Delsarte–Yudin bounds for 160 particles on the sphere S¹² with the Yukawa repulsion exp(−3r)/r

N = 160 classical particles lie on the unit sphere in ℝ¹³, and r is the chord between two. The energy E sums exp(−3r)/r over all 12720 pairs, and E₀ is its minimum.

Bounds are rounded outwards (lower ones down, upper ones up). Gaps come from the printed bounds, and shares of the gap are rounded so that they add up.

Write exp(−3r)/r as f(t), with t = x·y = 1 − r²/2. The zonal polynomials of S¹² are P₁ = t, P₂ = (13t² − 1)/12, P₃ = (5t³ − t)/4, P₄ = (85t⁴ − 30t² + 1)/56, P₅ = (323t⁵ − 170t³ + 15t)/168, … By the addition theorem, each structure factor S_k = 1 + (1/80) Σ_pairs P_k(t) is a sum of squares. For h = Σ c_k P_k,
E = 12800 c₀ − 80 h(1) + Σ_pairs (f − h) + 80 Σ_(k≥1) c_k S_k,
so E₀ ≥ 12800 c₀ − 80 h(1) if h ≤ f and c₁, c₂, … ≥ 0.

Where should h touch f? The uniform moments are ⟨t^j⟩ = 0, 1/13, 0, 1/65, 0, … If S₁ to S_m vanished, a particle's 159 partners would have Σ t^j = 160⟨t^j⟩ − 1 = −1, 147/13, −1, 19/13, −1, … up to j = m. Rule m, the Gauss or Radau quadrature for these sums, puts w partners at each root t of a polynomial. As f's derivatives are nonnegative, its Hermite interpolant there is an h ≤ f. Each has c_k ≥ 0, and proves E₀ ≥ 80 Σ w f. The last column is the rule's own 1 + Σ w P_(m+1)(t), which no real configuration can make negative. All entries are calculated from the unrounded t and w.
m | polynomial | t (w) | f(t) | lower bound | S_(m+1)
1 | 159t + 1 | −0.006 (159) | 0.009995 | 127.1 | −12
2 | (t + 1)(1027t − 67) | −1 (10.68), 0.065 (148.32) | 0.001239, 0.01210 | 144.6 | −12
3 | 949t² + 78t − 67 | −0.310 (69.21), 0.228 (89.79) | 0.004808, 0.01934 | 165.54 | −0.88
4 | (t + 1)(1005t² + 22t − 67) | −1 (0.75), −0.269 (76.25), 0.247 (82) | 0.001239, 0.005269, 0.02055 | 167.03 | 0.41
At m = 5, 140t³ + 195t² − 2t − 13 has a root outside (−1, 1). Rule 4 has S₆ = 2.7, S₇ = 0.16, S₈ = 1.3, S₉ = 0.28, S₁₀ = 1.9, and nothing negative up to k = 18, so by duality those degrees add nothing.

For an explicit h of degree 4, round the nodes to −1, −0.25, −0.25, 0.25, 0.25 (doubled where h is tangent). Calculated unrounded and shown to 6 decimals, f's divided differences are
order 0: 0.001239, 0.005508, 0.005508, 0.020714, 0.020714
order 1: 0.005691, 0.012654, 0.030411, 0.064547
order 2: 0.009283, 0.035515, 0.068271
order 3: 0.020985, 0.065512
order 4: 0.035622
h = 0.001239 + 0.005691(t + 1) + 0.009283(t + 1)(t + 0.25) + 0.020985(t + 1)(t + 0.25)² + 0.035622(t + 1)(t + 0.25)²(t − 0.25)
= 0.010007 + 0.026317t + 0.04744t² + 0.065512t³ + 0.035622t⁴
= 0.014204 + 0.039419 P₁ + 0.055396 P₂ + 0.05241 P₃ + 0.023468 P₄.
Here f − h = (t + 1)(t + 0.25)²(t − 0.25)² f⁽⁵⁾(ξ)/120 ≥ 0, h(1) = 0.184897 and E₀ ≥ 167.0.

The best of 109 numerical descents has, numerically, 160 inequivalent sites, with t from −0.99 to 0.422. Its verified energy gives 167.03 ≤ E₀ ≤ 168.41. Random positions average 191.25, so the correlation energy (the amount that the upper bound saves) is 22.84. Relative to the correlation energy, the gap is 181% at degree 1, 104% at 2, 13% at 3 and 6.0% at 4.

Of the remaining gap of 1.38, Σ (f − h) supplies 83.8% (all shares are uncertified, and from unrounded values). Here the trial's pairs are assigned to the relaxed optimum's nearest shell in t:
r | partners, relaxed | partners, trial | share of gap
1.227 | 82.0 | 82.46 | 49.7%
1.593 | 76.3 | 75.89 | 31.1%
2.000 | 0.75 | 0.65 | 3.0%
The S_k supply 16.2%. Forbidding P_k at degree 4 adds the last column to the relative gap. A 0 means zero within the solvers' tolerance.
k | c_k | relaxed S_k | trial S_k | share of gap | loss
1 | 0.0393 | 0 | 7.6×10⁻⁷ | under 0.1% | 519%
2 | 0.0552 | 0 | 0.0010 | 0.3% | 175%
3 | 0.0514 | 0 | 0.0038 | 1.2% | 98%
4 | 0.0225 | 0 | 0.11 | 14.7% | 6.5%

No slack term can exceed the gap, so a ground state has every r ≥ 0.27 (by interval bounds on the last f − h; the trial's least is 1.075) and S₁ ≤ 1.38/(80c₁) ≤ 0.44, or |Σx| ≤ 8.4.